Where Temple's bound loses for ¹Σg⁺, ³Σu⁺ and ¹Σu⁺ in Be₂Li⁹⁺ (line, R = 0.8 bohr)

Two electrons move in the continuum around fixed nuclei: Be(1), Li and Be(2) lie on a line in that order, with spacing R, where R = 0.8. In atomic units Ĥ = h₁ + h₂ + 1/r₁₂, with h = −∇²/2 − 4/r_Be(1) − 3/r_Li − 4/r_Be(2). Energies omit the nuclear repulsion, 2·12/0.8 + 16/1.6 = 40. The point group is D∞h, of whose rotations about the z axis only multiples of 45° are used to sort the states. In each of the sectors ¹Σg⁺ (totally symmetric), ³Σu⁺ (transforming like z) and ¹Σu⁺, the levels are E₀ ≤ E₁ ≤ …, with each multiplet counted once. How is a trial function's residual spread over kinetic energy, and what does weighting it gain?

Bounds are rounded outwards (lower ones and ρ down, upper ones up), and gaps and percentages come from the printed numbers. Gaps, w and w·m are rounded up, and shares of ‖r‖² down.

Certified lower bounds on the levels of h include −15.543 (1σg), −14.241 (1σu), −11.496 (2σg) and −5.839 (2σu). Their sums bound the levels of Ĥ, as the repulsion is positive. Bazley's projection, 1/r₁₂ ≥ (Q r₁₂ Q)⁻¹ with Q spanned by the pairs of 42 orbitals, restores part of it:

sector | some low configurations without repulsion | Bazley's E₀ ≥ | Bazley's E₁ ≥
¹Σg⁺ | (1σg)² −31.086, (1σu)² −28.482, 1σg 2σg −27.039 | −29.706 | −27.089
³Σu⁺ | 1σg 1σu −29.784, 1σu 2σg −25.737, 1σg 2σu −21.382 | −28.934 | −24.747
¹Σu⁺ | 1σg 1σu −29.784, 1σu 2σg −25.737, 1σg 2σu −21.382 | −27.974 | −24.022

For a normalized ψ of K symmetrized correlated Gaussians, λ = ⟨Ĥ⟩ is an upper bound and r = (Ĥ − λ)ψ is the residual. If λ < ρ ≤ E₁, then (Ĥ − E₀)(Ĥ − ρ) ≥ 0, which gives Temple's E₀ ≥ λ − ‖r‖²/(ρ − λ). Even with half its kinetic energy, h is certified to stay above −26. So with T the electrons' kinetic energy and any s > 0, Ĥ + c ≥ (T + s)/2 for c = 52 + s/2. Dividing the product by Ĥ + c discounts the residual's short wavelengths, and gives the weighted bound E₀ ≥ λ − μ(ρ + c)/(ρ − λ) for a certified μ ≥ 2⟨r|(T + s)⁻¹|r⟩. Both norms are rounded up far enough to cover the rounding of λ.

Both norms come from m(t) = ⟨r|exp(−tT)|r⟩, in which kinetic energies above about 1/t are damped: ‖r‖² = m(0), and μ must be at least 2∫exp(−st)m(t)dt over t > 0. That integrand is convex, so trapezoids overestimate it, and any μ ≥ Σ w·m will do. The weight w is exp(−st) times the lengths of the intervals beside t, with 2/s for the unbounded one. Each sector's first table has m for several bases, and that sum for the largest, all rounded up. Its second compares some smaller bases' gaps with their error, estimated by the height δ of their λ above the best one.

¹Σg⁺ has ρ = −27.089, s = 10 and c = 57:

t | m, K = 16 | m, K = 64 | m, K = 256 | w | w·m
0 | 36.3 | 8.02 | 0.966 | 1.00×10⁻⁶ | 9.66×10⁻⁷
1×10⁻⁶ | not computed | not computed | 0.0304 | 5.00×10⁻⁶ | 1.52×10⁻⁷
5×10⁻⁶ | not computed | 2.24 | 0.00913 | 1.90×10⁻⁵ | 1.74×10⁻⁷
2×10⁻⁵ | not computed | 0.848 | 0.00377 | 9.50×10⁻⁵ | 3.59×10⁻⁷
0.0001 | 12.4 | 0.228 | 0.00157 | 0.000480 | 7.54×10⁻⁷
0.0005 | 4.93 | 0.0629 | 0.000594 | 0.00190 | 1.13×10⁻⁶
0.002 | 1.65 | 0.0194 | 0.000212 | 0.00932 | 1.98×10⁻⁶
0.01 | 0.409 | 0.00415 | 3.84×10⁻⁵ | 0.0435 | 1.68×10⁻⁶
0.05 | 0.0531 | 0.000444 | 2.90×10⁻⁶ | 0.116 | 3.37×10⁻⁷
0.2 | 0.00707 | 5.15×10⁻⁵ | 1.77×10⁻⁷ | 0.0474 | 8.39×10⁻⁹

The sum is at most 7.55×10⁻⁶. With μ = 7.55×10⁻⁶ and λ = −29.6418689 the gap is 7.55×10⁻⁶·29.911/2.5528689 ≤ 0.0000885, against Temple's 0.966/2.5528689 ≤ 0.379. So E₀ ∈ [−29.6419574, −29.6418689].

K | λ | δ | ‖r‖² | μ | Temple gap/δ | weighted gap/δ
4 | −29.149 | 0.493 | 98.0 | 0.852 | 96 | 25
8 | −29.520 | 0.122 | 73.3 | 0.269 | 247 | 27
16 | −29.616 | 0.0259 | 36.3 | 0.0587 | 555 | 27
32 | −29.6385 | 0.00337 | 20.5 | 0.00852 | 2386 | 30
64 | −29.64156 | 0.000309 | 8.02 | 0.000809 | 10168 | 31

³Σu⁺ has ρ = −24.747, s = 10 and c = 57:

t | m, K = 16 | m, K = 64 | m, K = 256 | w | w·m
0 | 28.1 | 4.70 | 1.04 | 2.00×10⁻⁷ | 2.08×10⁻⁷
2×10⁻⁷ | not computed | not computed | 0.0607 | 1.00×10⁻⁶ | 6.07×10⁻⁸
1×10⁻⁶ | not computed | not computed | 0.0123 | 4.80×10⁻⁶ | 5.91×10⁻⁸
5×10⁻⁶ | not computed | 0.573 | 0.00430 | 1.90×10⁻⁵ | 8.17×10⁻⁸
2×10⁻⁵ | not computed | 0.239 | 0.00185 | 9.50×10⁻⁵ | 1.76×10⁻⁷
0.0001 | 5.42 | 0.0704 | 0.000682 | 0.000480 | 3.28×10⁻⁷
0.0005 | 1.96 | 0.0194 | 0.000243 | 0.00190 | 4.62×10⁻⁷
0.002 | 0.589 | 0.00605 | 8.37×10⁻⁵ | 0.00932 | 7.81×10⁻⁷
0.01 | 0.144 | 0.00117 | 1.69×10⁻⁵ | 0.0435 | 7.36×10⁻⁷
0.05 | 0.0222 | 0.000124 | 1.58×10⁻⁶ | 0.116 | 1.84×10⁻⁷
0.2 | 0.00140 | 1.50×10⁻⁵ | 9.75×10⁻⁸ | 0.0474 | 4.63×10⁻⁹

The sum is at most 3.09×10⁻⁶. With μ = 3.09×10⁻⁶ and λ = −28.9151369 the gap is 3.09×10⁻⁶·32.253/4.1681369 ≤ 0.0000240, against Temple's 1.04/4.1681369 ≤ 0.250. So E₀ ∈ [−28.9151609, −28.9151369].

K | λ | δ | ‖r‖² | μ | Temple gap/δ | weighted gap/δ
2 | −28.138 | 0.777 | 132 | 1.15 | 50 | 14
4 | −28.619 | 0.296 | 95.7 | 0.519 | 83 | 15
8 | −28.854 | 0.0611 | 59.6 | 0.129 | 238 | 17
16 | −28.904 | 0.0111 | 28.1 | 0.0236 | 609 | 16
32 | −28.9138 | 0.00134 | 15.1 | 0.00321 | 2704 | 19

¹Σu⁺ has ρ = −24.022, s = 10 and c = 57:

t | m, K = 16 | m, K = 64 | m, K = 256 | w | w·m
0 | 36.1 | 6.17 | 0.985 | 2.00×10⁻⁷ | 1.97×10⁻⁷
2×10⁻⁷ | not computed | not computed | 0.0853 | 1.00×10⁻⁶ | 8.53×10⁻⁸
1×10⁻⁶ | not computed | not computed | 0.0215 | 4.80×10⁻⁶ | 1.04×10⁻⁷
5×10⁻⁶ | not computed | 1.12 | 0.00735 | 1.90×10⁻⁵ | 1.40×10⁻⁷
2×10⁻⁵ | not computed | 0.453 | 0.00286 | 9.50×10⁻⁵ | 2.72×10⁻⁷
0.0001 | 10.4 | 0.166 | 0.00107 | 0.000480 | 5.14×10⁻⁷
0.0005 | 3.54 | 0.0489 | 0.000401 | 0.00190 | 7.62×10⁻⁷
0.002 | 1.10 | 0.0149 | 0.000153 | 0.00932 | 1.43×10⁻⁶
0.01 | 0.261 | 0.00300 | 3.15×10⁻⁵ | 0.0435 | 1.38×10⁻⁶
0.05 | 0.0293 | 0.000295 | 2.69×10⁻⁶ | 0.116 | 3.13×10⁻⁷
0.2 | 0.00150 | 2.33×10⁻⁵ | 1.82×10⁻⁷ | 0.0474 | 8.63×10⁻⁹

The sum is at most 5.21×10⁻⁶. With μ = 5.21×10⁻⁶ and λ = −27.8448340 the gap is 5.21×10⁻⁶·32.978/3.8228340 ≤ 0.0000450, against Temple's 0.985/3.8228340 ≤ 0.258. So E₀ ∈ [−27.8448790, −27.8448340].

K | λ | δ | ‖r‖² | μ | Temple gap/δ | weighted gap/δ
4 | −27.493 | 0.352 | 95.4 | 0.636 | 78 | 17
8 | −27.757 | 0.0878 | 54.7 | 0.191 | 167 | 19
16 | −27.826 | 0.0188 | 36.1 | 0.0404 | 505 | 19
32 | −27.8424 | 0.00243 | 16.4 | 0.00608 | 1767 | 22
64 | −27.84461 | 0.000224 | 6.17 | 0.000572 | 7206 | 22

At most 2.72 m(t) of ‖r‖² can lie at kinetic energies T < 1/t, so the rest lies higher. That share is shown for the largest basis, using a lower bound on its ‖r‖². The table also gives the factors by which the error and the two norms fall as K grows, and the enclosure's width relative to the ionization energy (the ion's ground energy, from a separate trial function, less this level's upper bound: −15.538 + 29.641 = 14.103 for ¹Σg⁺, −15.538 + 28.915 = 13.377 for ³Σu⁺, −15.538 + 27.844 = 12.306 for ¹Σu⁺).

sector | share of ‖r‖² | K | δ falls by | μ by | ‖r‖² by | width | seconds for the largest basis
¹Σg⁺ | 1 − 2.72·0.0304/0.963 ≥ 91% at T > 1000000 | 16 → 64 | 84 | 73 | 4.5 | 0.00063% | 47
³Σu⁺ | 1 − 2.72·0.0607/1.03 ≥ 83% at T > 5000000 | 8 → 32 | 46 | 40 | 3.9 | 0.00018% | 50
¹Σu⁺ | 1 − 2.72·0.0853/0.983 ≥ 76% at T > 5000000 | 16 → 64 | 84 | 71 | 5.9 | 0.00037% | 46